The ground-state spin of Ni₈ as a pair of butterflies linked at the bodies

All 8 sites are Ni²⁺ (s = 1). H = Σ J Sᵢ·Sⱼ over 12 bonds (model values, cm⁻¹):
J = 12 on 1–3, 1–4, 2–3, 2–4, 5–7, 5–8, 6–7, 6–8
J = 8 on 1–2, 5–6
J = 4 on 1–5, 2–6
Without diagonalizing, which total spin from 0 to 8 has the least energy E(S)? M is the total Sᶻ.

Bounds are rounded outwards (lower ones down, upper ones up). Differences and the percentage come from the printed bounds.

Lieb–Mattis fails on the loop 1–2–3–1, with its 3 antiferromagnetic bonds. A best collinear state turns 3, 4, 5, 6 down and frustrates 1–2, 5–6, for an energy −120 + 2×16 = −88 and |M| = 0.

S(A) sums the spins on the sites A, and a ⊗ b → c gives the sizes of two spins and of their sum. In a coupled state Sᵢ acts as gᵢS(A) (projection theorem), with g = 1 at first. Joining A to B adds the energy K times the product S(A)·S(B), where K = Σ J gᵢgⱼ over the bonds between them:
  Align S(1,2) to 2: g = 1/2, inner bonds 8×1 = 8.
  Align S(3,4) to 2: g = 1/2.
  Align S(5,6) to 2: g = 1/2, inner bonds 8×1 = 8.
  Align S(7,8) to 2: g = 1/2.
  S(1,2) with S(3,4), 2 ⊗ 2 → 0: product (0 − 6 − 6)/2 = −6, K = 4×12×(1/2)×(1/2) = 12, energy −72.
  S(5,6) with S(7,8), 2 ⊗ 2 → 0: product (0 − 6 − 6)/2 = −6, K = 4×12×(1/2)×(1/2) = 12, energy −72.
So min E ≤ 2×8 − 2×72 = −128, with S = 0. A matrix-product state certifies E(0) ≤ −130.19. Any sector with a lower bound above that is out.

Split H − 20M into solvable pieces, whose minima add up to a lower bound. M′ is a piece's own M:
  2 S₁·S(3,4) − 4M′ is least at 1 ⊗ 2 → 1: 2×(−3) − 4×1 = −10; likewise S₂·S(3,4), S₅·S(7,8) and S₆·S(7,8)
  2 S₁·S(3,4,5) is least at 1 ⊗ 3 → 2: 2×(−4) = −8; likewise S₂·S(3,4,6), S₅·S(1,7,8) and S₆·S(2,7,8)
  2 S(1,2,3)² − 4M′ is least at spin 0: 2×0 − 4×0 = 0; likewise S(1,2,4)², S(5,6,7)² and S(5,6,8)²
  4 S(1,2)·S(3,4) − 8M′ is least at 2 ⊗ 2 → 1: 4×(−5) − 8×1 = −28; likewise S(5,6)·S(7,8)
Bonds in several pieces get their full J: 2×4 = 8 on 1–2; 2×4 + 2×2 = 12 on 1–3; 2×2 = 4 on 1–5 (and bonds equivalent by symmetry). The pieces' fields total 8 + 3×4 = 20 on every site. Subtract the squares' s(s+1) terms, 48. The sum is −4×10 − 4×8 − 2×28 − 48 = −176, so at M = S, E(S) ≥ −176 + 20S. That reaches −130.19 at S ≈ 2.29, and excludes S ≥ 3.

A moment bound minimizes ⟨H⟩ requiring only ⟨O†O⟩ ≥ 0 for spin polynomials O of a given degree (at degree 3, scalars and vectors on connected sites), and that S² acts as S(S+1) in the moments used. Optimality adds two facts about a sector's lowest state: ⟨[H, Sᵢ·Sⱼ×Sₖ]⟩ = 0, and ⟨[O, [H, O]]⟩ ≥ 0 for O = Σ c Sᵢ·Sⱼ. Certified bounds on E(S) (costs are for S = 0), with a dash where one wasn't run:
S | multiplets | degree 1 (7 moments, <0.1 s) ≥ | degree 2 (67, <0.1 s) ≥ | + optimality (67, <0.1 s) ≥ | + degree 3 (232, 0.5 s) ≥ | trial ≤
0 | 91 | −176.01 | −130.55 | −130.48 | −130.20 | −130.19
1 | 232 | −169.92 | −123.56 | −123.46 | −122.11 | −121.50
2 | 280 | −157.44 | −109.27 | – | – | –
The spins not listed are already excluded.

Degree 1 removes none; degree 2 removes S = 1 and 2. E(0) is enclosed to 0.01 cm⁻¹ (0.0077% of 130.19). So the ground state has S = 0, as the collinear state suggests. The lowest level of another spin lies between −122.11 + 130.19 = 8.08 and −121.5 + 130.2 = 8.7 cm⁻¹ higher.

Uncertified, symmetrized ⟨Sᵢ·Sⱼ⟩ at S = 0 in the last relaxation (trial state in brackets), for one bond of each symmetry class: 0.99 (0.99) on 1–2, −1.48 (−1.48) on 1–3, −0.54 (−0.54) on 1–5.